Raising a lower bound with T1 and T2 operators, a few at a time: the valence electrons of BH⁻ at 2.35 Å

BH⁻, with its nuclei 2.35 Å apart along z. We keep 5 electrons in 5 localized ROHF/cc-pVDZ orbitals of the doublet, and freeze the other 2. Filled in the mean field: 1 = s(B), 2 = σ(B–H). Half filled: 3 = px(B). Empty: 4 = py(B), 5 = σ*(B–H).

Let a_p and b_p remove an up and a down electron from orbital p, and E_pq = a_p†a_q + b_p†b_q. Then H = Σ h_pq E_pq + ½ Σ (pq|rs) (E_pq E_rs − δ_qr E_ps) is defined by these rounded integrals, with h_pq = h_qp and (pq|rs) = (qp|rs) = (rs|pq). Any others are set to zero. That can drop small repulsion integrals, apart from their mean field, which we add to h. With that and the rounding, this H is only a model of the active space. Energies are in millihartree.
h11 = −1531, h22 = −1206, h33 = −1270, h44 = −1330, h55 = −1280, h12 = −72, h15 = −70, h25 = −105
(11|11) = 456, (11|22) = 233, (11|33) = 416, (11|44) = 447, (11|55) = 403, (22|22) = 453, (22|33) = 233, (22|44) = 240, (22|55) = 334, (33|33) = 417, (33|44) = 401, (33|55) = 372, (44|44) = 481, (44|55) = 399, (55|55) = 442
(12|12) = 12, (13|13) = 86, (14|14) = 93, (15|15) = 71, (23|23) = 5, (24|24) = 5, (25|25) = 86, (34|34) = 22, (35|35) = 20, (45|45) = 23
(11|12) = −4, (11|15) = −17, (11|25) = 80, (22|12) = 18, (22|15) = 43, (22|25) = −89, (33|12) = 4, (33|15) = 8, (33|25) = 67, (44|12) = 5, (44|15) = 10, (44|25) = 75, (55|12) = 14, (55|15) = 29, (55|25) = 36
(12|15) = 28, (12|25) = 3, (13|23) = 4, (13|35) = 10, (14|24) = 4, (14|45) = 12, (15|25) = −2, (23|35) = 9, (24|45) = 9

E₀ is the lowest energy of this finite-basis H for N↑ = 3 up and N↓ = 2 down electrons. Write u_p = a_p†a_p and d_p = b_p†b_p for the occupations. ⟨H⟩ is linear in the moments, the expectation values of normal-ordered products, which make up the reduced density matrices (RDMs). As H is real, we can take the state to be real, so that a product and its adjoint have the same moment. Minimizing ⟨H⟩ over all values of the moments that meet a chosen set of necessary conditions is a semidefinite program, and gives a lower bound (the variational 2-RDM method, or bootstrap).

The N-representability conditions that we impose are:
- Sum rules: ⟨(N↑ − 3)X⟩ = ⟨(N↓ − 2)X⟩ = 0, where X is 1, a_p†a_q or b_p†b_q.
- The square O†O has ⟨O†O⟩ ≥ 0 for every real combination O of the operators in a chosen basis, so that their moment matrix ⟨A†B⟩ is positive semidefinite. It has a block for each way of changing N↑ and N↓: a†a (with b†b and 1), a†b, b†a, aa, ba, bb, a†a†, a†b†, b†b†, a, b, a† and b†. Complete blocks give the P (pair), Q (hole pair) and G (particle–hole) conditions.

For a cubic operator O, the three-body terms cancel in the anticommutator {O†, O} = O†O + OO†, which we take as its square. So ⟨{O†, O}⟩ ≥ 0 is one more condition on the same moments (Erdahl). Cubic operators in the basis get blocks of their own, with entries ⟨{A†, B}⟩. The blocks are a†aa (with b†ba), b†bb (with a†ba), a†bb and b†aa, which if complete give the T2 condition, and aaa, baa, bba and bbb, which give T1.

This H is small enough to diagonalize, so we do that first. To make a trial state, we take the main kets of the exact lowest state, and optimize and round their amplitudes. This trial state, which we don't normalize, gives an upper bound. In its kets, pq creates the singlet pair a_p†b_q† + a_q†b_p†, pp creates a_p†b_p†, and a lone p creates a_p†.
ψ = 200|11 22 3⟩ − 35|22 44 3⟩ − 29|11 55 3⟩ − 17|22 55 3⟩ − 11|11 23 5⟩ + 5|44 55 3⟩ + 4|11 25 3⟩ − 4|12 55 3⟩ − 4|13 22 5⟩ + 2|23 44 5⟩ − |12 44 3⟩
Its energy is U ≈ −3755.864, and its correlation energy, counted from its first ket, is 36. The orbitals hold 1.93, 1.95, 1.00, 0.06 and 0.06 electrons. By the gap we mean U minus the lower bound, and by a gain or loss a rise or fall of the lower bound. We also use E₀ to judge our progress and decide when to stop.

We start with every linear and quadratic operator in the basis. The bound is then −3759.63.

At each step we look for single operators or small groups that would rule out the current minimizer, and shortlist them, mainly by cheap estimates that use ψ. We try each candidate by solving again, and keep the one that raises the bound most per operator. Those that we show or work through are picked afterwards: the winner, and a sample that favours large gains and violations. Choices are made before rounding, and ties or very near ties are broken arbitrarily. Gains, losses and computed bounds follow from the rounded gaps, so a very small gain or loss shows as zero. Moments, matrix entries, weights and other diagnostics are each rounded from unrounded values, so they can disagree in the last digits, or show as zero when small. Numbers are computed in floating point unless they are called proved. Proved bounds are rounded outwards, and the windows between them come from the printed numbers, as do percentages. By the minimizer we mean the optimal moments, taken near their analytic centre if they aren't unique.

The dual solution is a certificate: it writes ⟨H⟩ as the bound plus nonnegative terms, such as weighted squares. A term's slack is its value in ψ, so the slacks add up to the gap and show where the bound, or ψ, falls short. In a tight certificate, an operator's square can therefore have a large weight only if the operator nearly annihilates ψ. A certificate's split into squares isn't unique, so squares that we quote in different places can come from different splits. If a square averages to −v at the minimizer, forcing it up to zero should raise the bound by about kv²/2, where k is its stiffness. A new operator often gains more than that, since it allows other squares too. One extra solve gives the stiffness of every square: 1/k = gᵀ(∇²Φ)⁻¹g, where g is the gradient of that average with respect to the independent moments, and Φ = −μ Σ log det is the interior-point solver's barrier, summed over the blocks and scalar inequalities, at the central path's point with μ = gap/200.

Step 1. The gap is 3.77. We try 23 candidates, and show 10.
(a) The minimizer has ⟨u3d2⟩ = 0.87 (0.98 in ψ). For A = b3b2a3,
⟨{A†, A}⟩ = 1 − ⟨u3⟩ − ⟨d2⟩ − ⟨d3⟩ + ⟨u3d2⟩ + ⟨u3d3⟩ + ⟨d2d3⟩ = −0.007
So O = A has ⟨{O†, O}⟩ = −0.0070, against 0 in ψ.
Adding b3b2a3 would give the enlarged matrix the lowest eigenvalue −0.0073, whose eigenvector's square has stiffness 1600, which suggests a gain of 0.04. It gains 0.06.
(b) The minimizer has ⟨u3d1⟩ = 0.87 (0.96 in ψ). For A = b3b1a3,
⟨{A†, A}⟩ = 1 − ⟨u3⟩ − ⟨d1⟩ − ⟨d3⟩ + ⟨u3d1⟩ + ⟨u3d3⟩ + ⟨d1d3⟩ = −0.0016
So O = A has ⟨{O†, O}⟩ = −0.0016, against 0 in ψ.
Adding b3b1a3 would give eigenvalue −0.0016 and stiffness 2700, so we expect less than 0.01. It gains 0.01.
(c) The minimizer has ⟨u2d2⟩ = 0.93 (0.97 in ψ). For A = b5b2a2, B = b5b1a1 and C = b5b4a4,
⟨{A†, A}⟩ = 1 − ⟨u2⟩ − ⟨d2⟩ − ⟨d5⟩ + ⟨u2d2⟩ + ⟨u2d5⟩ + ⟨d2d5⟩ = −0.003
⟨{A†, B}⟩ = ⟨a1†b1†b2a2⟩ = 0.015, ⟨{B†, B}⟩ = 1 − ⟨u1⟩ − ⟨d1⟩ − ⟨d5⟩ + ⟨u1d1⟩ + ⟨u1d5⟩ + ⟨d1d5⟩ = 0.046
⟨{A†, C}⟩ = ⟨a2†b2†b4a4⟩ = −0.001, ⟨{B†, C}⟩ = ⟨a1†b1†b4a4⟩ = −0.16, ⟨{C†, C}⟩ = 1 − ⟨u4⟩ − ⟨d4⟩ − ⟨d5⟩ + ⟨u4d4⟩ + ⟨u4d5⟩ + ⟨d4d5⟩ = 0.84
So O = A − 0.6B − 0.1C has ⟨{O†, O}⟩ = −0.015, against 0.0002 in ψ.
Adding b5b1a1, b5b2a2 and b5b4a4 would give eigenvalue −0.011 and stiffness 10000, so we expect 0.61. They gain 0.71, and separately they gain 0.00, 0.05 and 0.00.
Gains from other candidates: b4†b3a3 → 0.01; b5†b3a3 → 0.06; a5†b3a3 → 0.10; b1†a2a1 → 0.01; b2a2a1, b4a4a1 and b5a5a1 → 0.42; b3a4a3 → 0.06; b2b1a2, b4b1a4 and b5b1a5 → 0.51.
We keep b5b1a1, b5b2a2 and b5b4a4. To see why b5b1a1 and b5b4a4 go together, note that (b5b1a1)†|22 44 3⟩ = (b5b4a4)†|11 22 3⟩. These kets have amplitudes −35 and 200 in ψ, so they cancel in the adjoint of b5b1a1 + 0.17 b5b4a4. Its square averages to 0.019 in ψ, against 0.049 for b5b1a1 alone. The new certificate has b5b4a4 in the square of b5b2a2 − 0.59 b5b1a1 − 0.11 b5b4a4, with weight 74.

Step 2. The gap is 3.06. We try 30 candidates, and show 8.
Terms with most slack, taking at most one from each block: the square of u5 + 0.87 d2 + 0.86 b1†b5 − 1.01 + … with weight 46 has 0.6; the square of a1†b1† + 0.24 a3†b3† + 0.19 a4†b4† + 0.15 a2†b5† + … with weight 306 has 0.5; the square of b5a5 + 0.15 b2a2 + 0.15 b3a3 + 0.11 b1a1 + … with weight 181 has 0.26.
The minimizer has ⟨u4⟩ = 0.14 (0.03 in ψ). For A = b4a4a1, B = b5a5a1 and C = b2a2a1,
⟨{A†, A}⟩ = 1 − ⟨u1⟩ − ⟨u4⟩ − ⟨d4⟩ + ⟨u1u4⟩ + ⟨u1d4⟩ + ⟨u4d4⟩ = −0.007
⟨{A†, B}⟩ = ⟨a4†b4†b5a5⟩ = 0.017, ⟨{B†, B}⟩ = 1 − ⟨u1⟩ − ⟨u5⟩ − ⟨d5⟩ + ⟨u1u5⟩ + ⟨u1d5⟩ + ⟨u5d5⟩ = 0.05
⟨{A†, C}⟩ = ⟨a2†b2†b4a4⟩ = −0.004, ⟨{B†, C}⟩ = ⟨a2†b2†b5a5⟩ = −0.14, ⟨{C†, C}⟩ = 1 − ⟨u1⟩ − ⟨u2⟩ − ⟨d2⟩ + ⟨u1u2⟩ + ⟨u1d2⟩ + ⟨u2d2⟩ = 0.91
So O = A − 0.4B − 0.1C has ⟨{O†, O}⟩ = −0.014, against 0.0026 in ψ.
Adding b2a2a1, b4a4a1 and b5a5a1 would give eigenvalue −0.014 and stiffness 2300, so we expect 0.23. They gain 0.30, and separately they gain 0.00, 0.06 and 0.00.
Other candidates:
add | lowest eigenvector of the enlarged matrix | eigenvalue −v | eigenvector's square in ψ | k | kv²/2 | gain
b4†b3a3 | b4†b3a3 | −0.0084 | 0 | 2300 | 0.08 | 0.08
a5†b3a3 | a5†b3a3 | −0.010 | 0 | 1800 | 0.09 | 0.09
b3a3a2 | b3a3a2 | −0.0092 | 0 | 2200 | 0.09 | 0.09
b2b1a2, b4b1a4, b5b1a5 | 0.8 b4b1a4 − 0.5 b5b1a5 − 0.2 b5b2a2 + 0.2 b5b1a1 + … | −0.012 | 0.0007 | 6000 | 0.43 | 0.48
b5b1a2 | 0.8 b5b2a2 − 0.5 b5b1a1 − 0.3 b5b1a2 − 0.09 b5b4a4 | −0.00091 | 0.00019 | 17000 | 0.01 | 0.03
b3b2a3 | b3b2a3 − 0.03 b5b2a2 + … | −0.010 | <0.0001 | 1400 | 0.07 | 0.08
b5b3a3 | 0.8 b5b2a2 − 0.6 b5b1a1 − 0.2 b5b3a3 − 0.1 b5b4a4 | −0.0018 | 0.00029 | 39000 | 0.06 | 0.12
We keep b2b1a2, b4b1a4 and b5b1a5. Note that b5b1a5|11 55 3⟩ = b2b1a2|11 22 3⟩. These kets have amplitudes −29 and 200 in ψ, so they cancel in b5b1a5 + 0.14 b2b1a2. Its square averages to 0.028 in ψ, against 0.049 for b5b1a5 alone. The new certificate has b2b1a2 in the square of b4b1a4 − 0.84 b5b2a2 − 0.73 b5b1a5 − 0.11 b2b1a2 + …, with weight 36.

Step 3. The gap is 2.582. We try 29 candidates, and show 9.
Slack in each block or other part of the certificate, leaving out any that rounds to zero: a†a 1.00, a†b 0.22, b†a 0.18, ba 0.39, bb 0.01, a†a† 0.12, a†b† 0.56, bba 0.10.
The minimizer has ⟨u3d1⟩ = 0.87 (0.96 in ψ). For A = b3b1a3,
⟨{A†, A}⟩ = 1 − ⟨u3⟩ − ⟨d1⟩ − ⟨d3⟩ + ⟨u3d1⟩ + ⟨u3d3⟩ + ⟨d1d3⟩ = −0.009
So O = A has ⟨{O†, O}⟩ = −0.0090, against 0 in ψ.
Adding b3b1a3 would give eigenvalue −0.010 and stiffness 4400, so we expect 0.22. It gains 0.250.
Other candidates:
add | eigenvector | −v | in ψ | k | kv²/2 | gain
b4†b3a3 | b4†b3a3 | −0.0081 | 0 | 2700 | 0.089 | 0.124
u1b3, a1†b1a3, d1b3 | 0.8 a1†b1a3 − 0.4 u1b3 + 0.4 d1b3 | −0.014 | 0.0015 | 3100 | 0.30 | 0.360
a1†b1a3 | a1†b1a3 | −0.0044 | 0.0011 | 1400 | 0.014 | 0.019
a5†b3a3 | a5†b3a3 | −0.0033 | 0 | 1600 | 0.009 | 0.012
b1†a4a1 | b1†a4a1 | −0.0087 | 0.00077 | 1800 | 0.068 | 0.090
b2a2a1, b4a4a1, b5a5a1 | 0.9 b4a4a1 − 0.4 b5a5a1 − 0.05 b2a2a1 | −0.016 | 0.0009 | 2600 | 0.33 | 0.431
b4a4a1 | b4a4a1 | −0.010 | 0.0075 | 2100 | 0.11 | 0.110
b4a5a1 | b4a5a1 | −0.00042 | 0 | 1700 | <0.001 | 0.000
We keep b3b1a3, which takes three electrons from s(B) and px(B).

Step 4. The gap is 2.332. We try 28 candidates.
As a check, we then solve for each operator not yet in block bba, with these gains: b2b1a1 → 0.016; b3b1a1 → 0.000; b4b1a1 → 0.000; b3b2a1 → 0.000; b4b2a1 → 0.000; b5b2a1 → 0.101; b4b3a1 → 0.000; b5b3a1 → 0.000; b5b4a1 → 0.007; b3b1a2 → 0.000; b4b1a2 → 0.000; b5b1a2 → 0.049; b3b2a2 → 0.000; b4b2a2 → 0.000; b4b3a2 → 0.000; b5b3a2 → 0.000; b5b4a2 → 0.000; b2b1a3 → 0.000; b4b1a3 → 0.000; b5b1a3 → 0.000; b3b2a3 → 0.041; b4b2a3 → 0.000; b5b2a3 → 0.000; b4b3a3 → 0.000; b5b3a3 → 0.026; b5b4a3 → 0.000; b2b1a4 → 0.000; b3b1a4 → 0.000; b5b1a4 → 0.000; b3b2a4 → 0.000; b4b2a4 → 0.049; b5b2a4 → 0.000; b4b3a4 → 0.000; b5b3a4 → 0.000; b2b1a5 → 0.243; b3b1a5 → 0.000; b4b1a5 → 0.000; b3b2a5 → 0.000; b4b2a5 → 0.000; b5b2a5 → 0.007; b4b3a5 → 0.000; b5b3a5 → 0.000; b5b4a5 → 0.000.
The best of these is also the best of our candidates. We keep b2b1a5, which takes three electrons from s(B), σ(B–H) and σ*(B–H). Note that b2b1a5|11 23 5⟩ = −b2b1a2|11 22 3⟩ and b2b1a5|11 25 3⟩ = b2b1a2|11 22 3⟩. In ψ, |11 23 5⟩, |11 25 3⟩ and |11 22 3⟩ have amplitudes −11, 4 and 200, so they cancel in b2b1a5 − 0.075 b2b1a2. Its square averages to 0.00038 in ψ, against 0.0056 for b2b1a5 alone. The new certificate has b2b1a5 in the square of b2b1a5 + 0.43 b5b2a2 − 0.3 b5b1a1 + 0.09 b4b1a4 − 0.08 b2b1a2 + …, with weight 48, and its cross terms with b2b1a5 supply 8.7 of the coefficient 18 of ⟨a4†b4†b2a5⟩ in ⟨H⟩.

Step 5. The gap is 2.089. We try 28 candidates, and show 8.
(a) The minimizer has ⟨u4⟩ = 0.062 (0.029 in ψ) and ⟨d4⟩ = 0.042 (0.029 in ψ). For A = b5a4a1 and B = b4a5a1,
⟨{A†, A}⟩ = 1 − ⟨u1⟩ − ⟨u4⟩ − ⟨d5⟩ + ⟨u1u4⟩ + ⟨u1d5⟩ + ⟨u4d5⟩ = −0.004
⟨{A†, B}⟩ = ⟨a4†b5†b4a5⟩ = −0.005, ⟨{B†, B}⟩ = 1 − ⟨u1⟩ − ⟨u5⟩ − ⟨d4⟩ + ⟨u1u5⟩ + ⟨u1d4⟩ + ⟨u5d4⟩ = −0.005
So O = A + B has ⟨{O†, O}⟩ = −0.019, against 0.0004 in ψ.
Adding b5a4a1 and b4a5a1 would give eigenvalue −0.0092 and stiffness 4200, so we expect 0.18. They gain 0.262, and separately they gain 0.025 and 0.049.
(b) The minimizer has ⟨u3d1⟩ = 0.930 (0.960 in ψ). For A = a1†b1a3,
⟨{A†, A}⟩ = ⟨u1⟩ − ⟨u1u3⟩ − ⟨u1d1⟩ + ⟨u3d1⟩ = −0.0015
So O = A has ⟨{O†, O}⟩ = −0.0015, against 0.0011 in ψ.
Adding a1†b1a3 would give eigenvalue −0.0015 and stiffness 1400, so we expect 0.002. It gains 0.002.
Gains from other candidates: a3†b4a1 → 0.055; a1†b2b1, a1†b5b2 and a4†b4b2 → 0.207; b2a2a1, b4a4a1 and b5a5a1 → 0.299; b2a4a1, b5a4a1 and b4a5a1 → 0.370; b5b1a2 → 0.160; b3b2a3 → 0.066.
We keep b5b1a2, which takes three electrons from s(B), σ(B–H) and σ*(B–H). Since b5b1a2 takes an electron from the nearly empty σ*(B–H), and its adjoint puts an electron into the nearly full σ(B–H), both nearly annihilate ψ, and its square averages to only 0.0009 there. The new certificate has b5b1a2 in the square of b2b1a5 + 0.91 b5b1a2 + 0.13 b5b1a5 − 0.08 b2b1a2 + …, with weight 50, and its cross terms with b5b1a2 supply 91 of the coefficient 172 of ⟨a2†b5†b2a5⟩ in ⟨H⟩.

Step 6. The gap is 1.929. We try 28 candidates, and show 13.
Slack by part: a†a 0.69, a†b 0.19, b†a 0.22, ba 0.20, a†a† 0.05, a†b† 0.45, bba 0.13.
Terms with most slack: the square of a1†b1† + 0.22 a3†b3† + 0.18 a4†b4† + 0.12 a2†b2† + … with weight 360 has 0.42; the square of b1†b5 + 0.69 d2 + 0.6 a1†a5 + 0.42 u5 + … with weight 41 has 0.27; the square of b1†a1 − 0.87 b2†a5 + 0.53 b2†a1 − 0.31 b5†a5 + … with weight 38 has 0.20.
(a) The minimizer has ⟨u3d2⟩ = 0.94 (0.98 in ψ) and ⟨d3⟩ = 0.017 (0.003 in ψ). For A = b3b2a3 and B = b3b1a3,
⟨{A†, A}⟩ = 1 − ⟨u3⟩ − ⟨d2⟩ − ⟨d3⟩ + ⟨u3d2⟩ + ⟨u3d3⟩ + ⟨d2d3⟩ = −0.004
⟨{A†, B}⟩ = −⟨b1†b2⟩ + ⟨u3b1†b2⟩ + ⟨d3b1†b2⟩ = 0.006, ⟨{B†, B}⟩ = 1 − ⟨u3⟩ − ⟨d1⟩ − ⟨d3⟩ + ⟨u3d1⟩ + ⟨u3d3⟩ + ⟨d1d3⟩ = 0
So O = A − 0.7B has ⟨{O†, O}⟩ = −0.012, against 0 in ψ.
Adding b3b2a3 would give eigenvalue −0.0082 and stiffness 820, so we expect 0.028. It gains 0.052.
(b) The minimizer has ⟨u5⟩ = 0.048 (0.037 in ψ) and ⟨d4⟩ = 0.039 (0.029 in ψ). For A = b4a5a1,
⟨{A†, A}⟩ = 1 − ⟨u1⟩ − ⟨u5⟩ − ⟨d4⟩ + ⟨u1u5⟩ + ⟨u1d4⟩ + ⟨u5d4⟩ = −0.0059
So O = A has ⟨{O†, O}⟩ = −0.0059, against 0 in ψ.
Adding b4a5a1 would give eigenvalue −0.0059 and stiffness 2900, so we expect 0.050. It gains 0.086.
(c) The minimizer has ⟨u4⟩ = 0.058 (0.029 in ψ) and ⟨u5⟩ = 0.048 (0.037 in ψ). For A = b4a5a1, B = b5a4a1 and C = b2a4a1,
⟨{A†, A}⟩ = 1 − ⟨u1⟩ − ⟨u5⟩ − ⟨d4⟩ + ⟨u1u5⟩ + ⟨u1d4⟩ + ⟨u5d4⟩ = −0.006
⟨{A†, B}⟩ = ⟨a4†b5†b4a5⟩ = −0.004, ⟨{B†, B}⟩ = 1 − ⟨u1⟩ − ⟨u4⟩ − ⟨d5⟩ + ⟨u1u4⟩ + ⟨u1d5⟩ + ⟨u4d5⟩ = −0.002
⟨{A†, C}⟩ = ⟨a4†b2†b4a5⟩ = −0.010, ⟨{B†, C}⟩ = −⟨b2†b5⟩ + ⟨u1b2†b5⟩ + ⟨u4b2†b5⟩ = −0.003, ⟨{C†, C}⟩ = 1 − ⟨u1⟩ − ⟨u4⟩ − ⟨d2⟩ + ⟨u1u4⟩ + ⟨u1d2⟩ + ⟨u4d2⟩ = 0.02
So O = A + 0.6B + 0.4C has ⟨{O†, O}⟩ = −0.018, against less than 0.0001 in ψ.
Adding b2a4a1, b5a4a1 and b4a5a1 would give eigenvalue −0.012 and stiffness 3600, so we expect 0.26. They gain 0.383, and separately they gain 0.000, 0.008 and 0.086.
Gains from other candidates: b4†b3a3 → 0.054; a3†b4a1 → 0.018; a1†b2b1 → 0.091; b4†a4a3 → 0.024; b4†a4a3, b5†a3a2 and b5†a5a3 → 0.147; b2a4a1 and b4a5a1 → 0.149; b3a3a2 → 0.015; b5b2a1 → 0.067; b5b4a1 → 0.002; b5b2a5 → 0.074.
We keep b2a4a1, b5a4a1 and b4a5a1. Since b2a4a1 takes an electron from the nearly empty py(B), and its adjoint puts an electron into the nearly full σ(B–H), both nearly annihilate ψ, and its square averages to only 0.0004 there. The new certificate has b2a4a1 in the square of b4a5a1 + 0.86 b5a4a1 + 0.22 b2a4a1, with weight 32, and its cross terms with b2a4a1 supply 14 of the coefficient 18 of ⟨a4†b2†b4a5⟩ in ⟨H⟩.

Step 7. The gap is 1.546. We try 25 candidates, and show 4.
The off-diagonal moments that lower the minimizer's energy most, relative to ψ, are ⟨a1†b1†b5a5⟩ = −0.087 (−0.079 in ψ; coefficient 142 in ⟨H⟩, counting every term with this moment), ⟨b1†b5⟩ = 0.006 (0.000 in ψ; coefficient −140 in ⟨H⟩) and ⟨a1†b1†b3a3⟩ = −0.005 (0.000 in ψ; coefficient 172 in ⟨H⟩).
Gains from some candidates: b3†a5a4 → 0.003; b4a5a2 → 0.012; b2a5a4 → 0.029; b5b2a5 → 0.062.
A larger group can help where its members can't. So when progress is slow, we may also add many of a block's operators at once, and repeatedly drop those that the certificate needs least. Of the groups along the way that are small enough for one step (never over 14) and keep over 15% of the gain that the pruning starts with, we take the one that gains most per operator. Blocks that are hardly violated or lack fewer than four operators are left out. A dash means that the operators added gain too little to be worth pruning, or that pruning left no such group. In blocks a†aa and b†bb the pruning starts from only 64 of the missing operators.
block | lowest eigenvalue if complete | missing operators | gain from all | group left by pruning | its gain | per operator
a†aa | −0.011 | 175 | 1.447 | u1a3, u1a4, u1a5, b1†b2a1, b1†b3a1, b1†b4a1, d1a3, d1a4, d1a5, b1†b2a5, b1†b3a5, b5†b2a1, b5†b2a2, b5†b2a5 | 0.217 | 0.016
b†bb | −0.011 | 175 | 1.462 | u1b2, a1†b1a5, a1†b2a5, d1b2, b5†b2b1 | 0.241 | 0.048
a†bb | −0.0066 | 50 | 0.622 | a1†b2b1, a1†b3b1, a1†b5b1, a1†b3b2, a1†b5b2, a1†b5b3, a2†b2b1, a2†b5b3, a3†b5b3, a5†b3b1, a5†b3b2, a5†b5b2, a5†b5b3 | 0.325 | 0.025
b†aa | −0.0056 | 50 | 0.368 | b1†a2a1, b1†a5a1, b1†a5a2, b2†a2a1, b2†a5a2, b3†a3a1, b3†a5a4, b4†a4a1, b4†a5a4, b5†a2a1, b5†a5a1, b5†a5a2 | 0.183 | 0.015
baa | −0.0065 | 47 | 0.631 | b1a2a1, b2a2a1, b5a2a1, b3a3a1, b4a4a1, b1a5a1, b5a5a1, b1a5a2, b2a5a2, b5a5a2, b3a5a3, b1a5a4, b4a5a4 | 0.461 | 0.035
bba | −0.0059 | 41 | 0.805 | b5b2a1, b5b2a5 | 0.161 | 0.081
We keep b5b2a1 and b5b2a5.

Step 8. The gap is 1.385. We try 24 candidates, and show 9.
Slack by part: a†a 0.32, a†b 0.18, b†a 0.15, ba 0.12, bb 0.01, a†a† 0.05, a†b† 0.40, baa 0.01, bba 0.15.
Terms with most slack: the square of a1†b1† + 0.22 a3†b3† + 0.18 a4†b4† + 0.13 a2†b1† + … with weight 361 has 0.37; the square of b4b1a4 − 0.59 b5b1a5 − 0.24 b5b2a2 − 0.21 b5b2a1 + … with weight 100 has 0.13.
The minimizer has ⟨u4d3⟩ = 0.012 (0.000 in ψ) and ⟨u5d3⟩ = 0.009 (0.003 in ψ). For A = b3†a5a4,
⟨{A†, A}⟩ = ⟨d3⟩ + ⟨u4u5⟩ − ⟨u4d3⟩ − ⟨u5d3⟩ = −0.0017
So O = A has ⟨{O†, O}⟩ = −0.0017, against 0.00068 in ψ.
Adding b3†a5a4 would give eigenvalue −0.0017 and stiffness 2000, so we expect 0.003. It gains 0.006.
Other candidates:
add | eigenvector | −v | in ψ | k | kv²/2 | gain
b4†b3a3 | b4†b3a3 | −0.0023 | 0 | 2400 | 0.006 | 0.012
b3a4a3 | 0.6 b4a5a1 − 0.6 b3a4a3 + 0.5 b5a4a1 + 0.3 b2a4a1 | −0.00074 | 0.000016 | 4800 | 0.001 | 0.012
b1a5a4, b2a5a4 | 0.8 b2a5a4 + 0.5 b1a5a4 − 0.2 b2a4a1 − 0.08 b5a4a1 + … | −0.0064 | 0.00029 | 1100 | 0.023 | 0.064
b2a5a4 | 0.9 b2a5a4 − 0.2 b4a5a1 − 0.2 b2a4a1 − 0.09 b5a4a1 | −0.0040 | 0.00037 | 1800 | 0.014 | 0.029
b2b1a1 | 0.6 b4b1a4 − 0.6 b5b2a5 − 0.4 b5b1a5 + 0.06 b2b1a1 + … | −0.0018 | 0.00051 | 20000 | 0.032 | 0.093
b3b2a3 | 0.7 b3b2a3 − 0.7 b3b1a3 − 0.1 b2b1a5 − 0.03 b5b2a5 + … | −0.0043 | 0.00005 | 860 | 0.008 | 0.018
b5b3a3 | 0.6 b5b1a2 + 0.5 b5b2a2 − 0.4 b5b1a1 − 0.3 b5b3a3 + … | −0.0013 | 0.00017 | 16000 | 0.014 | 0.059
b4b2a4 | 0.6 b4b1a4 − 0.5 b2b1a5 − 0.3 b5b1a5 + 0.3 b4b2a4 + … | −0.0029 | 0.0017 | 6300 | 0.026 | 0.075
We keep b2b1a1, which takes three electrons from s(B) and σ(B–H). Note that b5b2a5|22 55 3⟩ = −b2b1a1|11 22 3⟩. These kets have amplitudes −17 and 200 in ψ, so they cancel in b5b2a5 − 0.085 b2b1a1. Its square averages to 0.00044 in ψ, against 0.0071 for b5b2a5 alone.

Step 9. The gap is 1.292. We try 23 candidates, and show 9.
The minimizer has ⟨d1d2⟩ = 0.929 (0.940 in ψ) and ⟨u1⟩ = 0.957 (0.963 in ψ). For A = a1†b2b1,
⟨{A†, A}⟩ = ⟨u1⟩ − ⟨u1d1⟩ − ⟨u1d2⟩ + ⟨d1d2⟩ = −0.0009
So O = A has ⟨{O†, O}⟩ = −0.00090, against 0.00037 in ψ.
Adding a1†b2b1 would give eigenvalue −0.00085 and stiffness 5800, so we expect 0.002. It gains 0.005.
Other candidates:
add | eigenvector | −v | in ψ | k | kv²/2 | gain
b4†b3a3 | b4†b3a3 | −0.0030 | 0 | 2800 | 0.013 | 0.021
a5†b3a3 | a5†b3a3 | −0.00052 | 0 | 1700 | <0.001 | 0.001
a1†b4b3, a4†b3b1, a4†b3b2 | 0.9 a4†b3b1 − 0.5 a4†b3b2 + 0.2 a1†b4b3 | −0.0044 | 0.0031 | 1200 | 0.012 | 0.027
b3†a5a4 | b3†a5a4 | −0.0018 | 0.00068 | 2200 | 0.004 | 0.006
b3a3a1 | b3a3a1 | −0.0024 | 0 | 2500 | 0.007 | 0.011
b1a5a4, b2a5a4 | 0.8 b2a5a4 + 0.6 b1a5a4 + 0.2 b4a5a1 − 0.1 b2a4a1 + … | −0.0071 | 0.00024 | 1200 | 0.030 | 0.064
b3b2a3 | 0.7 b3b2a3 − 0.7 b3b1a3 − 0.08 b2b1a5 + 0.03 b5b1a5 + … | −0.0051 | 0.00005 | 970 | 0.013 | 0.017
b4b2a4 | 0.6 b4b1a4 − 0.6 b2b1a5 + 0.4 b4b2a4 − 0.3 b5b1a5 + … | −0.0039 | 0.0037 | 3500 | 0.027 | 0.069
We keep b4b2a4, which takes three electrons from σ(B–H) and py(B).

Step 10. The gap is 1.223. We try 19 candidates, and show 4.
Gains from some candidates: b4†b3a3 → 0.035; a1†b4b3, a4†b3b1 and a4†b3b2 → 0.042; b1a5a4 → 0.019; b5b3a3 → 0.044.
We again add many operators at once and prune them. In blocks a†aa and b†bb the pruning starts from only 64 of the missing operators.
block | lowest eigenvalue if complete | missing operators | gain from all | group left by pruning | its gain | per operator
a†aa | −0.0074 | 175 | 1.132 | u1a3, u1a4, a5†a3a1, b1†b3a1, b1†b4a1, d1a3, d1a4, b1†b3a5 | 0.132 | 0.017
b†bb | −0.0087 | 175 | 1.140 | u1b2, a1†b1a5, a1†b2a5, d1b2, b5†b2b1 | 0.166 | 0.033
a†bb | −0.0042 | 50 | 0.457 | a1†b2b1, a1†b3b1, a1†b3b2, a1†b5b2, a2†b5b1, a2†b5b3, a3†b5b3, a4†b5b4, a5†b3b1, a5†b5b1, a5†b3b2, a5†b5b2, a5†b5b3 | 0.238 | 0.018
b†aa | −0.0043 | 50 | 0.340 | b1†a2a1, b1†a4a1, b1†a5a1, b1†a5a2, b1†a4a3, b2†a2a1, b3†a3a1, b3†a3a2, b3†a5a4, b4†a3a1, b4†a4a2, b5†a2a1 | 0.184 | 0.015
baa | −0.0046 | 47 | 0.458 | b1a2a1, b2a2a1, b3a3a1, b4a4a1, b1a5a1, b5a5a1, b2a5a2, b5a5a2, b4a5a4 | 0.272 | 0.030
bba | −0.0047 | 37 | 0.482 | b4b1a1, b4b2a1, b5b4a1, b4b1a2, b5b4a2, b5b3a3, b4b1a5, b4b2a5 | 0.266 | 0.033
We keep b5b3a3, which takes three electrons from px(B) and σ*(B–H).

Step 11. The gap is 1.179. We try 21 candidates, and show 9.
The minimizer has ⟨u1u3⟩ = 0.941 (0.960 in ψ) and ⟨d3⟩ = 0.011 (0.003 in ψ). For A = b3a3a1,
⟨{A†, A}⟩ = 1 − ⟨u1⟩ − ⟨u3⟩ − ⟨d3⟩ + ⟨u1u3⟩ + ⟨u1d3⟩ + ⟨u3d3⟩ = −0.0020
So O = A has ⟨{O†, O}⟩ = −0.0020, against 0 in ψ.
Adding b3a3a1 would give eigenvalue −0.0020 and stiffness 2600, so we expect 0.005. It gains 0.012.
Other candidates:
add | eigenvector | −v | in ψ | k | kv²/2 | gain
b3†b1a1, b3†b4a4 | b3†b4a4 + 0.2 b3†b1a1 | −0.0036 | 0.0030 | 6800 | 0.044 | 0.056
b4†b3a3 | b4†b3a3 | −0.0032 | 0 | 3900 | 0.020 | 0.039
a1†b4b3, a4†b3b1, a4†b3b2 | 0.9 a4†b3b1 + 0.3 a4†b3b2 + 0.2 a1†b4b3 | −0.0039 | 0.0019 | 5300 | 0.040 | 0.057
b3†a5a4 | b3†a5a4 | −0.0011 | 0.00068 | 2100 | 0.001 | 0.003
b4a5a2 | 0.8 b4a5a1 + 0.4 b4a5a2 + 0.4 b5a4a1 + 0.1 b2a4a1 | −0.0013 | 0.00004 | 5300 | 0.004 | 0.016
b1a5a4 | 0.8 b4a5a1 + 0.5 b1a5a4 + 0.2 b5a4a1 + 0.03 b2a4a1 | −0.00058 | 0.000013 | 12000 | 0.002 | 0.010
b2a5a4 | b2a5a4 − 0.1 b2a4a1 + 0.1 b4a5a1 + 0.09 b5a4a1 | −0.0030 | 0.00031 | 2600 | 0.012 | 0.028
b3b2a3 | 0.7 b3b2a3 − 0.5 b2b1a5 + 0.4 b3b1a3 + 0.09 b4b2a4 + … | −0.0011 | 0.00024 | 4900 | 0.003 | 0.014
We keep b4†b3a3, which takes two electrons from px(B) and puts one into py(B).

Step 12. The gap is 1.140. We try 24 candidates, and show 7.
Off the diagonal, the energy is lowered most by ⟨b1†b5⟩ = 0.006 (0.000 in ψ; coefficient −140 in ⟨H⟩), ⟨d2a1†a5⟩ = 0.010 (0.019 in ψ; coefficient 86 in ⟨H⟩), ⟨d2a2†a5⟩ = 0.075 (0.072 in ψ; coefficient −178 in ⟨H⟩) and ⟨a1†b1†b4a4⟩ = −0.172 (−0.168 in ψ; coefficient 186 in ⟨H⟩).
The minimizer has ⟨u4d1⟩ = 0.017 (0.000 in ψ) and ⟨u4d3⟩ = 0.011 (0.000 in ψ). For A = a4†b3b1, B = a4†b3b2 and C = a1†b4b3,
⟨{A†, A}⟩ = ⟨u4⟩ − ⟨u4d1⟩ − ⟨u4d3⟩ + ⟨d1d3⟩ = 0.0268
⟨{A†, B}⟩ = −⟨u4b1†b2⟩ + ⟨d3b1†b2⟩ = −0.0039, ⟨{B†, B}⟩ = ⟨u4⟩ − ⟨u4d2⟩ − ⟨u4d3⟩ + ⟨d2d3⟩ = 0.003
⟨{A†, C}⟩ = ⟨a1†b1†b4a4⟩ = −0.172, ⟨{B†, C}⟩ = ⟨a1†b2†b4a4⟩ = 0.011, ⟨{C†, C}⟩ = ⟨u1⟩ − ⟨u1d3⟩ − ⟨u1d4⟩ + ⟨d3d4⟩ = 0.96
So O = A + 0.3B + 0.2C has ⟨{O†, O}⟩ = −0.0044, against 0.0028 in ψ.
Adding a1†b4b3, a4†b3b1 and a4†b3b2 would give eigenvalue −0.0043 and stiffness 5400, so we expect 0.050. They gain 0.084, though none of them helps alone.
Other candidates:
add | eigenvector | −v | in ψ | k | kv²/2 | gain
a3†a5a1, b3†b1a1, b3†b4a4 | b3†b4a4 + 0.2 a3†a5a1 + 0.2 b3†b1a1 | −0.0052 | 0.0030 | 5500 | 0.074 | 0.101
a2†b2a4 | a2†b2a4 | −0.00026 | 0.0037 | 1600 | <0.001 | 0.000
a1†b4b3, a4†b3b1 | a4†b3b1 + 0.2 a1†b4b3 | −0.0038 | 0.0026 | 4700 | 0.034 | 0.060
b4a2a1 | 0.7 b5a4a1 + 0.5 b4a2a1 + 0.5 b4a5a1 + 0.1 b2a4a1 | −0.00025 | 0.00014 | 16000 | 0.001 | 0.003
b2a5a4 | b2a5a4 − 0.2 b2a4a1 + 0.09 b5a4a1 + 0.06 b4a5a1 | −0.0037 | 0.00029 | 2600 | 0.018 | 0.044
b3b2a3 | 0.7 b2b1a5 − 0.5 b3b2a3 − 0.5 b3b1a3 − 0.1 b4b2a4 + … | −0.00084 | 0.00036 | 6300 | 0.002 | 0.009
We keep b2a5a4, which takes three electrons from σ(B–H), py(B) and σ*(B–H).

In tables, O combines the new operators, and perhaps some already in the basis, so that its square has a negative average at the minimizer.

Step 13, showing only what we keep:
step | gap | add | O | ⟨{O†, O}⟩ | in ψ | gain
13 | 1.096 | a3†a5a1, b3†b1a1, b3†b4a4 | b3†b4a4 + 0.2 a3†a5a1 + 0.2 b3†b1a1 | −0.0053 | 0.0035 | 0.083

Step 14. The gap is 1.013. We try 48 candidates, and show 4.
Gains from some candidates: b1†a5a1, b1†a5a2 and b5†a2a1 → 0.005; b3a2a1, b5a3a1 and b5a3a2 → 0.010; b4a5a2 → 0.018; b5b4a1, b5b4a2 and b5b4a5 → 0.026.
We again add many operators at once and prune them. In blocks a†aa and b†bb the pruning starts from only 64 of the missing operators.
block | lowest eigenvalue if complete | missing operators | gain from all | group left by pruning | its gain | per operator
a†aa | −0.0054 | 171 | 0.923 | u1a3, u1a5, u3a1, u4a1, a5†a2a1, u5a1, d1a1, b1†b2a1, b1†b3a1, b1†b5a1, b1†b5a2, d1a3, d1a5, d2a1 | 0.136 | 0.010
b†bb | −0.0057 | 175 | 0.930 | u1b2, u1b3, a1†b1a3, a1†b1a5, a1†b2a5, a2†b1a3, a5†b1a3, d1b2, d1b3, b5†b2b1, b5†b3b1 | 0.180 | 0.016
a†bb | −0.0028 | 50 | 0.302 | a1†b2b1, a1†b3b1, a1†b3b2, a1†b5b2, a2†b2b1, a2†b5b3, a3†b5b3, a4†b5b4, a5†b3b1, a5†b5b1, a5†b3b2, a5†b5b2, a5†b5b3 | 0.148 | 0.011
b†aa | −0.0040 | 50 | 0.238 | b1†a2a1, b1†a5a1, b1†a5a2, b3†a3a2, b5†a2a1 | 0.094 | 0.019
baa | −0.0031 | 46 | 0.274 | b1a2a1, b2a2a1, b3a3a1, b4a4a1, b1a5a1, b5a5a1, b2a5a2, b5a5a2, b4a5a4 | 0.149 | 0.017
bba | −0.0033 | 36 | 0.296 | b4b1a1, b4b2a1, b5b4a1, b4b1a2, b5b4a2, b4b1a5, b4b2a5 | 0.168 | 0.024
We keep b4b1a1, b4b2a1, b5b4a1, b4b1a2, b5b4a2, b4b1a5 and b4b2a5.

Step 15. The gap is 0.845. We try 48 candidates, and show 6.
Slack by part: a†a 0.11, a†b 0.10, b†a 0.06, ba 0.10, a†a† 0.03, a†b† 0.27, a†aa 0.08, baa 0.01, bba 0.09.
Terms with most slack: the square of a1†b1† + 0.25 a2†b2† + 0.23 a3†b3† + 0.18 a4†b4† + … with weight 268 has 0.26; the square of b5a5 + 0.52 b4a4 + 0.18 b1a1 + 0.15 b2a2 + … with weight 119 has 0.09.
Gains from some candidates: u1a3, b1†b3a1 and d1a3 → 0.023; a1†b2b1 → 0.007; b5a4a2 → 0.009; b5a5a4 → 0.015; b4b3a3 → 0.016; b5b1a4 and b5b2a4 → 0.023.
We again add many operators at once and prune them. In blocks a†aa and b†bb the pruning starts from only 64 of the missing operators.
block | lowest eigenvalue if complete | missing operators | gain from all | group left by pruning | its gain | per operator
a†aa | −0.0054 | 171 | 0.756 | u1a3, a2†a3a1, a5†a3a1, b1†b3a1, d1a3, b5†b3a1 | 0.134 | 0.022
b†bb | −0.0046 | 175 | 0.762 | u1b3, a1†b1a3, a2†b1a3, a5†b1a3, d1b3, b5†b3b1 | 0.057 | 0.010
a†bb | −0.0026 | 50 | 0.185 | a1†b2b1, a1†b5b1, a1†b5b2, a2†b5b1, a3†b5b3, a4†b4b1, a4†b5b4, a5†b5b1, a5†b5b2 | 0.070 | 0.0078
b†aa | −0.0028 | 50 | 0.161 | b1†a2a1, b1†a5a1, b1†a5a2, b3†a3a2, b5†a2a1 | 0.053 | 0.011
baa | −0.0028 | 46 | 0.270 | b1a2a1, b2a2a1, b3a3a1, b4a4a1, b1a5a1, b5a5a1, b2a5a2, b5a5a2, b4a5a4 | 0.129 | 0.014
bba | −0.0016 | 29 | 0.128 | b3b1a1, b3b2a1, b3b1a2, b3b2a2, b5b3a2, b5b1a3, b3b2a3, b5b2a3, b4b3a3, b5b1a4, b4b3a4, b3b1a5, b3b2a5, b5b3a5 | 0.098 | 0.0070
We keep u1a3, a2†a3a1, a5†a3a1, b1†b3a1, d1a3 and b5†b3a1.

Steps 16 to 25, showing only what we keep:
step | gap | add | O | ⟨{O†, O}⟩ | in ψ | gain
16 | 0.711 | b2†b1a3 | (no short one found with round coefficients and a sizeable violation) | – | – | 0.012
17 | 0.699 | b3b2a3 | b3b1a3 + 0.5 b3b2a3 | −0.00076 | 0 | 0.018
18 | 0.681 | b1†b3a5 | b1†b3a1 + 0.71 d1a3 − 0.7 u1a3 + 0.1 b2†b1a3 + 0.05 a5†a3a1 + 0.04 b1†b3a5 | −0.00049 | 0.00091 | 0.014
19 | 0.667 | b5b2a4 | b4b2a5 + 0.9 b4b2a1 + 0.4 b5b2a4 + 0.4 b4b1a5 | −0.00043 | 0.00065 | 0.011
20 | 0.656 | b4b3a3, b5b4a5 | b4b1a1 + 0.3 b4b3a3 − 0.09 b5b4a5 | −0.00031 | 0.000028 | 0.018
21 | 0.638 | b4†b3a4 | (no short one found with round coefficients and a sizeable violation) | – | – | 0.014
22 | 0.624 | b1†b3a2 | (no short one found with round coefficients and a sizeable violation) | – | – | 0.011
23 | 0.613 | b3b1a2, b3b2a2, b5b1a3, b5b3a5 | b3b1a2 − 0.7 b3b2a2 + 0.5 b5b1a3 + 0.14 b5b3a5 | −0.0024 | 0.00083 | 0.035
24 | 0.578 | b4b2a2 | b4b2a5 + 0.5 b4b2a1 + 0.3 b4b1a5 + 0.2 b5b2a4 − 0.1 b4b2a2 | −0.00025 | 0.00016 | 0.011
25 | 0.567 | b5b3a2 | b5b3a2 − 0.7 b3b1a2 + 0.4 b3b2a2 − 0.4 b5b1a3 | −0.00074 | 0.00052 | 0.008

Step 26. The gap is 0.559. We try 49 candidates, and show 7.
Slack by part: a†a 0.07, a†b 0.05, b†a 0.02, ba 0.10, a†a† 0.02, a†b† 0.19, a†aa 0.02, bba 0.09.
Gains from some candidates: b2†b3a5 → 0.004; b1†a4a3, b2†a4a3 and b4†a3a1 → 0.002; b1a2a1 and b5a5a2 → 0.009; b1a4a1, b3a4a3 and b5a5a4 → 0.023; b2b1a3 and b4b3a4 → 0.008; b5b1a4 → 0.005; b3b1a5 → 0.008.
We again add many operators at once and prune them. In blocks a†aa and b†bb the pruning starts from only 64 of the missing operators.
block | lowest eigenvalue if complete | missing operators | gain from all | group left by pruning | its gain | per operator
a†aa | −0.0016 | 161 | 0.478 | u1a5, u3a1, u3a5, u4a5, d1a5, d2a5, d3a5, d4a5, b5†b1a1, b5†b2a1, b5†b2a2, b5†b1a5, b5†b2a5, d5a5 | 0.044 | 0.0031
b†bb | −0.0019 | 175 | 0.479 | u1b1, a1†b3a3, a1†b4a4, a1†b5a5, a2†b1a1, u2b1, a2†b4a4, u3b1, u4b1, a5†b1a1, u5b1, d2b1, d5b1 | 0.064 | 0.0049
a†bb | −0.00046 | 50 | 0.035 | – | – | –
b†aa | −0.00081 | 50 | 0.037 | b1†a2a1, b1†a5a1, b1†a5a2, b2†a5a2, b3†a3a2, b4†a4a2, b5†a2a1, b5†a5a2 | 0.022 | 0.0028
baa | −0.0014 | 46 | 0.161 | b1a2a1, b2a2a1, b5a2a1, b4a4a1, b5a5a1, b5a5a2 | 0.067 | 0.011
bba | −0.00073 | 19 | 0.048 | b3b1a1, b3b2a1, b2b1a3, b5b2a3, b5b1a4, b4b3a4, b3b1a5, b3b2a5 | 0.042 | 0.0053
We keep b1a2a1, b2a2a1, b5a2a1, b4a4a1, b5a5a1 and b5a5a2.

Step 27, showing only what we keep:
step | gap | add | O | ⟨{O†, O}⟩ | in ψ | gain
27 | 0.492 | b5b1a4 | b5b1a4 + 0.5 b4b1a5 + 0.3 b4b1a2 − 0.3 b5b2a4 | −0.00059 | 0.000047 | 0.016

At steps 13, 16 and 27 we also tried adding many operators at once and pruning them, but got no better small group. With 56 operators added, the bound is −3756.340 and the gap is 0.476. We stop here to keep the program small.

To judge what completing one block would gain, we can add up kv²/2 over the negative eigenvectors that it would have at the last minimizer:
block | lowest eigenvalue | Σ kv²/2 | gain
a†aa | −0.0013 | 0.14 | 0.395
b†bb | −0.0015 | 0.15 | 0.397
a†bb | −0.00036 | 0.011 | 0.036
b†aa | −0.00024 | 0.002 | 0.005
aaa | 0 | 0 | 0.000
baa | −0.0012 | 0.053 | 0.092
bba | −0.00088 | 0.025 | 0.043
bbb | 0 | 0 | 0.000
Completing every cubic block would leave a gap of 0.058.

To see which of the first 18 choices still matter, we take each out of the final basis in turn:
operators | gain when added | loss if removed now
b5b1a1, b5b2a2, b5b4a4 | 0.71 | 0.232
b2b1a2, b4b1a4, b5b1a5 | 0.48 | 0.384
b3b1a3 | 0.250 | 0.016
b2b1a5 | 0.243 | 0.278
b5b1a2 | 0.160 | 0.006
b2a4a1, b5a4a1, b4a5a1 | 0.383 | 0.014
b5b2a1, b5b2a5 | 0.161 | 0.112
b2b1a1 | 0.093 | 0.067
b4b2a4 | 0.069 | 0.013
b5b3a3 | 0.044 | 0.048
b4†b3a3 | 0.039 | 0.000
b2a5a4 | 0.044 | 0.002
a3†a5a1, b3†b1a1, b3†b4a4 | 0.083 | 0.000
b4b1a1, b4b2a1, b5b4a1, b4b1a2, b5b4a2, b4b1a5, b4b2a5 | 0.168 | 0.241
u1a3, a2†a3a1, a5†a3a1, b1†b3a1, d1a3, b5†b3a1 | 0.134 | 0.188
b2†b1a3 | 0.012 | 0.016
b3b2a3 | 0.018 | 0.011
b1†b3a5 | 0.014 | 0.014

A cheaper search takes the candidate with the highest score per operator at each step, without trying the others. Let −v be the lowest eigenvalue that the candidate's block would have at the minimizer, and s the average in ψ of that eigenvector's square. From the same start, each score picks up to 14 operators, and stops sooner if it finds no candidate that fits. These are its picks, and the gap after each:
By the violation v: a5†b3a3 → 3.67; b4a4a1 → 3.52; b5a5a1 → 3.32; b3a3a1 → 3.11; b2a2a1 → 2.823; b2†a4a3 → 2.749; b5a2a1 → 2.700; b5b1a4 → 2.662; b2b1a4 and b4b1a5 → 2.406; b2a5a1 → 2.140; b3a3a2 → 2.077; b4a5a1 and b1a5a4 → 2.040.
By the relative violation v/(v + s): b4†b3a3 → 3.76; b5†b3a3 → 3.70; b1†b3a3 → 3.70; b2†b3a3 → 3.64; a5†b3a3 → 3.61; a1†b3a3 → 3.60; a2†b3a3 → 3.60; b3a3a2 → 3.59; b3a3a1 → 3.59; b3a4a3 → 3.55; b3a5a3 → 3.55; b1a5a4 → 3.55; b4a5a1 → 3.45; b4a2a1 → 3.45.
By their product v²/(v + s): a5†b3a3 → 3.67; b4a4a1 → 3.52; b2b1a2, b4b1a4 and b5b1a5 → 2.995; b5†b3a3 → 2.904; b3b1a3 → 2.723; b2b1a5 → 2.623; b5b1a2 → 2.332; b2a4a1 and b4a5a1 → 2.214; b5a4a1 → 2.012; b3a4a3 → 1.989; b2a5a4 → 1.953.
By the estimate kv²/2, capped at gap × v/(v + s): b5b1a1, b5b2a2 and b5b4a4 → 3.06; b2b1a2, b4b1a4 and b5b1a5 → 2.582; b3b1a3 → 2.332; b2b1a5 → 2.089; b5a4a1 and b4a5a1 → 1.827; b5b1a2 → 1.672; b2a4a1 → 1.546; b5b2a5 → 1.484; b5b2a1 → 1.385.
The search above, which also added many operators at once and pruned them, left 1.385 after 14 operators.

The sum-of-squares certificate for the conditions that we chose, rounded to rational numbers and verified in exact arithmetic, proves E₀ ≥ −3756.340. These are some of its main squares:
weight | operator | slack
125 | b5b2a2 − 0.62 b5b1a1 − 0.55 b5b2a5 + 0.18 b2b1a5 + … | 0.007
85 | b2b1a5 − 0.31 b5b2a1 − 0.16 b5b2a5 − 0.13 b3b2a3 + … | 0.008
84 | b4b1a1 − 0.43 b4b2a1 − 0.32 b5b4a2 − 0.28 b4b1a5 + … | 0.007
83 | b5a5a2 − 0.49 b5a2a1 − 0.25 b4a4a1 + 0.16 b5a5a1 + … | 0.009
69 | b1†b3a1 + 0.66 d1a3 − 0.66 u1a3 − 0.23 b4†b3a4 + … | 0.020
23 | b3b1a2 − 0.84 b3b2a2 + 0.54 b5b1a3 − 0.26 b5b3a2 + … | 0.020
Note that d1a3|11 22 3⟩ = u1a3|11 22 3⟩. So this ket of ψ is annihilated by d1a3 − u1a3. Its square averages to 0.002 in ψ, against 1.0 for d1a3 alone.

With the trial state, we have proved −3756.340 ≤ E₀ ≤ −3755.863, a window of 0.477, or 1.3% of ψ's correlation energy. Our earlier diagonalization gave E₀ ≈ −3755.915, so the lower bound is off by 0.425 and the upper by 0.052.